8 to 52 fermions held together by a linear potential in two dimensions

N identical fermions move in the two-dimensional continuum at zero total momentum, with H = Σpᵢ²/2m + Σv(rᵢⱼ) over all pairs and v(r) = r. Units are ħ = m = 1. They have four spin states. Bound the bottom E of the spectrum when these hold 3 + 3 + 1 + 1, 3 + 3 + 2 + 2, 8 + 8 + 8 + 1 or 15 + 14 + 13 + 10 particles.

Bounds are rounded outwards (lower ones down, upper ones up), with each boson energy in the summary rounded up. Gaps come from the printed numbers.

Pairs. At zero total momentum H is the sum over pairs of ap² + v with a = 2/N (Hall–Post), so an even pair is above that operator's lowest even level, and an odd pair above its lowest odd one. Even pairs outnumber odd ones by at most Σ(column − row) over the Young diagram whose columns are the spin populations.
Stars. H is also half the sum, over each choice of a central particle, of the others moving independently around it in ap² + v with a = 1/(N − 1) (Lévy-Leblond). They must fill its levels by Pauli's rule. Let Fₙ be the sum of the lowest n states; labels such as 1p count the levels within a partial wave. A spin state with n particles then contributes [(N − n)Fₙ + nFₙ₋₁]/2.
Upper bounds come from determinants of oscillator orbitals, the lowest being exp(−r²/2s), filled in the order x, y, xx, xy, …. With Q quanta, their internal kinetic energy is (Q + (N − 1))/2s, and their potential energy is a sum of Talmi integrals Iₖ, the means of v in the densities r²ᵏ exp(−r²/2s). As v is concave in r², any tangent α + λr² lies above it, and that solvable problem bounds E from the same side (envelope theory).

N = 3 + 3 + 1 + 1. At a = 1/4 the even and odd levels are at least 1.094 and 1.809. The diagram gives 2, so at least 13 of the 28 pairs are odd, and E ≥ 15 × 1.094 + 13 × 1.809 ≥ 39.92. At a = 1/7 the lowest states are at or above 0.908 (1s) and 1.501 (1p ×2), so E ≥ 5 F₃ + 3 F₂ + 7 F₁ = 5 × 3.910 + 3 × 2.409 + 7 × 0.908 ≥ 33.13. The determinant has Q = 4 and ⟨H⟩ = 5.5/s + 14I₀ + 12I₁ + 2I₂. At s = 0.392, I₀, I₁, … ≈ 0.784699, 1.17705, 1.47131, so ⟨H⟩ ≈ 14.031 + 28.053 and E ≤ 42.09. The tangent at r = 1.07 has α ≈ 0.5350 and λ ≈ 0.4673, so E ≤ 28α + 11√(16λ) ≤ 45.06.

N = 3 + 3 + 2 + 2. At a = 1/5 the even and odd levels are at least 1.015 and 1.679. The diagram gives 5, so at least 20 of the 45 pairs are odd, and E ≥ 25 × 1.015 + 20 × 1.679 ≥ 58.95. At a = 1/9 the lowest states are at or above 0.835 (1s) and 1.380 (1p ×2), so E ≥ 7 F₃ + 11 F₂ + 2 F₁ = 7 × 3.595 + 11 × 2.215 + 2 × 0.835 ≥ 51.20. The determinant has Q = 6 and ⟨H⟩ = 7.5/s + (87/4)I₀ + (33/2)I₁ + (27/4)I₂. At s = 0.345, I₀, I₁, … ≈ 0.73616, 1.1042, 1.3803, so ⟨H⟩ ≈ 21.74 + 43.55 and E ≤ 65.29. The tangent at r = 1.04 has α ≈ 0.5200 and λ ≈ 0.4808, so E ≤ 45α + 15√(20λ) ≤ 69.92.

N = 8 + 8 + 8 + 1. At a = 2/25 the even and odd levels are at least 0.748 and 1.237. The diagram gives −57, so on average at least 178.5 of the 300 pairs are odd, and E ≥ 121.5 × 0.748 + 178.5 × 1.237 ≥ 311.6. At a = 1/24 the lowest states are at or above 0.602 (1s), 0.995 (1p ×2), 1.272 (2s), 1.323 (1d ×2) and 1.557 (2p ×2), so E ≥ 25.5 F₈ + 12 F₇ + 12 F₁ = 25.5 × 9.624 + 12 × 8.067 + 12 × 0.602 ≥ 349.4. The determinant has Q = 42 and ⟨H⟩ ≈ 33/s + 635.614 √s. At s = 0.221, ⟨H⟩ ≈ 149.32 + 298.81 and E ≤ 448.2. The tangent at r = 1.06 has α ≈ 0.5300 and λ ≈ 0.4717, so E ≤ 300α + 66√(50λ) ≤ 479.6.

N = 15 + 14 + 13 + 10. At a = 1/26 the even and odd levels are at least 0.5864 and 0.9694. The diagram gives −249, so on average at least 787.5 of the 1326 pairs are odd, and E ≥ 538.5 × 0.5864 + 787.5 × 0.9694 ≥ 1079. At a = 1/51 the lowest states are at or above 0.4684 (1s), 0.7744 (1p ×2), 0.9897 (2s), 1.0294 (1d ×2), 1.2115 (2p ×2), 1.2561 (1f ×2), 1.3940 (3s), 1.4191 (2d ×2) and 1.4639 (1g ×2), so E ≥ 18.5 F₁₅ + 26.5 F₁₄ + 26.5 F₁₃ + 6.5 F₁₂ + 21 F₁₀ + 5 F₉ = 18.5 × 17.1609 + 26.5 × 15.6970 + 26.5 × 14.2331 + 6.5 × 12.8140 + 21 × 10.0009 + 5 × 8.7448 ≥ 1447. The determinant has Q = 128 and ⟨H⟩ ≈ 89.5/s + 3175.2 √s. At s = 0.147, ⟨H⟩ ≈ 608.8 + 1217.4 and E ≤ 1827. The tangent at r = 0.983 has α ≈ 0.4915 and λ ≈ 0.5086, so E ≤ 1326α + 179√(104λ) ≤ 1954.

Summary. The first bound puts every pair in the even level. The gap is between the best lower bound and the upper one, relative to the trial state's kinetic energy.
N | no Pauli rule | parity | stars | upper bound | gap
3 + 3 + 1 + 1 | 30.63 | 39.92 | 33.13 | 42.09 | 15% (parity)
3 + 3 + 2 + 2 | 45.67 | 58.95 | 51.20 | 65.29 | 29% (parity)
8 + 8 + 8 + 1 | 224.4 | 311.6 | 349.4 | 448.2 | 66% (stars)
15 + 14 + 13 + 10 | 777 | 1079 | 1447 | 1827 | 62% (stars)
Subtracting the energy of a Gaussian state of as many bosons proves that antisymmetry costs at least 39.92 − 30.76 = 9.16 for N = 8, 58.95 − 45.89 = 13.06 for N = 10, 349.4 − 225.4 = 124.0 for N = 25 and 1447 − 781 = 666 for N = 52.